Magnetization steps of spins 3/2 on a triangular orthobicupola

All 12 sites have spin s = 3/2. H = Σ J Sᵢ·Sⱼ over 24 bonds:
J = 1 on the path 1–2–…–6, 1–6, 1–7, 1–10, 2–7, 2–10, 3–8, 3–11, 4–8, 4–11, 5–9, 5–12, 6–9, 6–12, 7–8, 7–9, 8–9, 10–11, 10–12, 11–12
Bound the lowest energy E(S) of each total spin. With M the total Sᶻ, which M are provably the ground state's in H − hM?

Bounds on E(S) are rounded outwards (lower ones down, upper ones up), and the largest ε is rounded up. Gaps, steps and percentages come from the printed numbers.

The polarized state has E(18) = 24×2.25 = 54. A magnon Σ uᵢS⁻ᵢ lowers this by ε if εuᵢ = Σⱼ J sⱼ(uᵢ − uⱼ). Here Σⱼ J sⱼ is 6 on every site, which leads to ε(ε − 3)(ε − 6)(ε − 15/2)²(ε − 9)(ε³ − (39/2)ε² + (459/4)ε − 1539/8)² = 0. The largest ε is the top root of ε³ − (39/2)ε² + (459/4)ε − 1539/8, just under 9.7713 (2-fold). With each spin split into 2s spins 1/2, magnons are bosons whose hard cores and SᶻSᶻ repulsion (J > 0) only raise the energy, so E(18 − k) ≥ 54 − 9.7713k, and ε is the saturation field.

For S = 3, split H − 1.5M into solvable pieces and their symmetry images, whose minima add up to a lower bound. S(A) sums the spins on the sites A, and a ⊗ b → c gives the sizes of two spins and of their sum. M′ is a piece's own M:
  0.5 S₁·S(6,7,10) is least at 3/2 ⊗ 9/2 → 3: 0.5×(−8.25) = −4.125 [6 images]
  0.25 S(1,2,7)² − 0.75M′ is least at spin 1/2: 0.25×0.75 − 0.75×(1/2) = −0.1875; likewise S(1,2,10)², S(3,4,8)², S(3,4,11)², S(5,6,9)² and S(5,6,12)²
  0.5 S(7,8,9)² − 0.75M′ is least at spin 1/2: 0.5×0.75 − 0.75×(1/2) = 0; likewise S(10,11,12)²
Bonds in several pieces get their full J: 2×0.5 = 1 on 1–2, 1–6, 1–7 (and bonds equivalent by symmetry). The pieces' fields total 2×0.75 = 1.5 on every site. Subtract the squares' s(s+1) terms, 28.125. The sum is −6×4.125 − 6×0.1875 − 28.125 = −54, so at M = S, E(S) ≥ −54 + 1.5S.

A moment bound minimizes ⟨H⟩ requiring only ⟨O†O⟩ ≥ 0 for spin polynomials O of a given degree (at degree 3, scalars and vectors on connected sites), and that S² acts as S(S+1) in the moments used. From degree 2 it also uses two facts about a sector's lowest state: ⟨[H, Sᵢ·Sⱼ×Sₖ]⟩ = 0, and ⟨[O, [H, O]]⟩ ≥ 0 for O = Σ c Sᵢ·Sⱼ. At S = 3 the sizes are 10 (<0.1 s), 236 (0.3 s) and 1783 (6 s) moments. Certified bounds on E(S), with the pieces retuned for each S:
S | multiplets | magnons ≥ | pieces ≥ | degree 1 ≥ | degree 2 ≥ | degree 3 ≥ | trial ≤
17 | 11 | 44.228 | 43.750 | 26.594 | 43.895 | 44.224 | 44.229
16 | 66 | 34.457 | 33.500 | 17.401 | 34.353 | 34.705 | 34.892
15 | 286 | 24.686 | 23.250 | 8.754 | 25.370 | 25.767 | 26.002
14 | 989 | 14.914 | 13.777 | 0.652 | 16.943 | 17.384 | 17.746
13 | 2871 | 5.143 | 5.000 | −6.906 | 9.071 | 9.543 | 9.970
12 | 7216 | −4.628 | −3.000 | −13.920 | 1.755 | 2.242 | 2.699
11 | 16,016 | −14.400 | −10.500 | −20.391 | −5.005 | −4.516 | −3.987
10 | 31,812 | −24.171 | −17.500 | −26.320 | −11.208 | −10.726 | −10.157
9 | 57,068 | −33.942 | −24.000 | −31.707 | −16.852 | −16.384 | −15.808
8 | 93,016 | −43.713 | −30.000 | −36.554 | −21.936 | −21.487 | −20.874
7 | 138,216 | −53.485 | −35.250 | −40.861 | −26.458 | −26.031 | −25.412
6 | 187,396 | −63.256 | −40.500 | −44.628 | −30.417 | −30.011 | −29.438
5 | 231,308 | −73.027 | −44.000 | −47.856 | −33.810 | −33.422 | −32.850
4 | 258,192 | −82.799 | −47.250 | −50.545 | −36.634 | −36.260 | −35.728
3 | 256,816 | −92.570 | −49.500 | −52.696 | −38.888 | −38.522 | −38.106
2 | 220,286 | −102.341 | −51.000 | −54.309 | −40.572 | −40.206 | −39.840
1 | 149,226 | −112.113 | −51.000 | −55.384 | −41.684 | −41.311 | −41.031
0 | 52,844 | −121.884 | −51.000 | −55.922 | −42.227 | −41.832 | −41.691

Relative to the spectrum's width, about 54 + 41.691 = 95.691, the worst gaps to the trial energies are 84% for magnons (at S = 0), 12% for pieces (at S = 4), 18% for degree 1 (at S = 17), 1.1% for degree 2 (at S = 8) and 0.65% for degree 3 (at S = 7).

M = S is lowest wherever its trial energy − hS is below the lower bound − hS′ of every other spin S′. That proves these steps below saturation:
  M = 0 between h = 0 and −41.311 + 41.691 = 0.38
  M = 1 between h = −41.031 + 41.832 = 0.801 and −40.206 + 41.031 = 0.825
  M = 15 between h = 26.002 − 17.384 = 8.618 and 34.705 − 26.002 = 8.703
  M = 16 between h = 34.892 − 25.767 = 9.125 and 44.228 − 34.892 = 9.336
  M = 17 between h = 44.229 − 34.705 = 9.524 and 54 − 44.229 = 9.771
The widest of these, at M = 0, spans 3.9% of the saturation field. The table leaves M = 2, 3, 4, 5, 6, 7, 8, 9, 10, 11, 12, 13 and 14 undecided.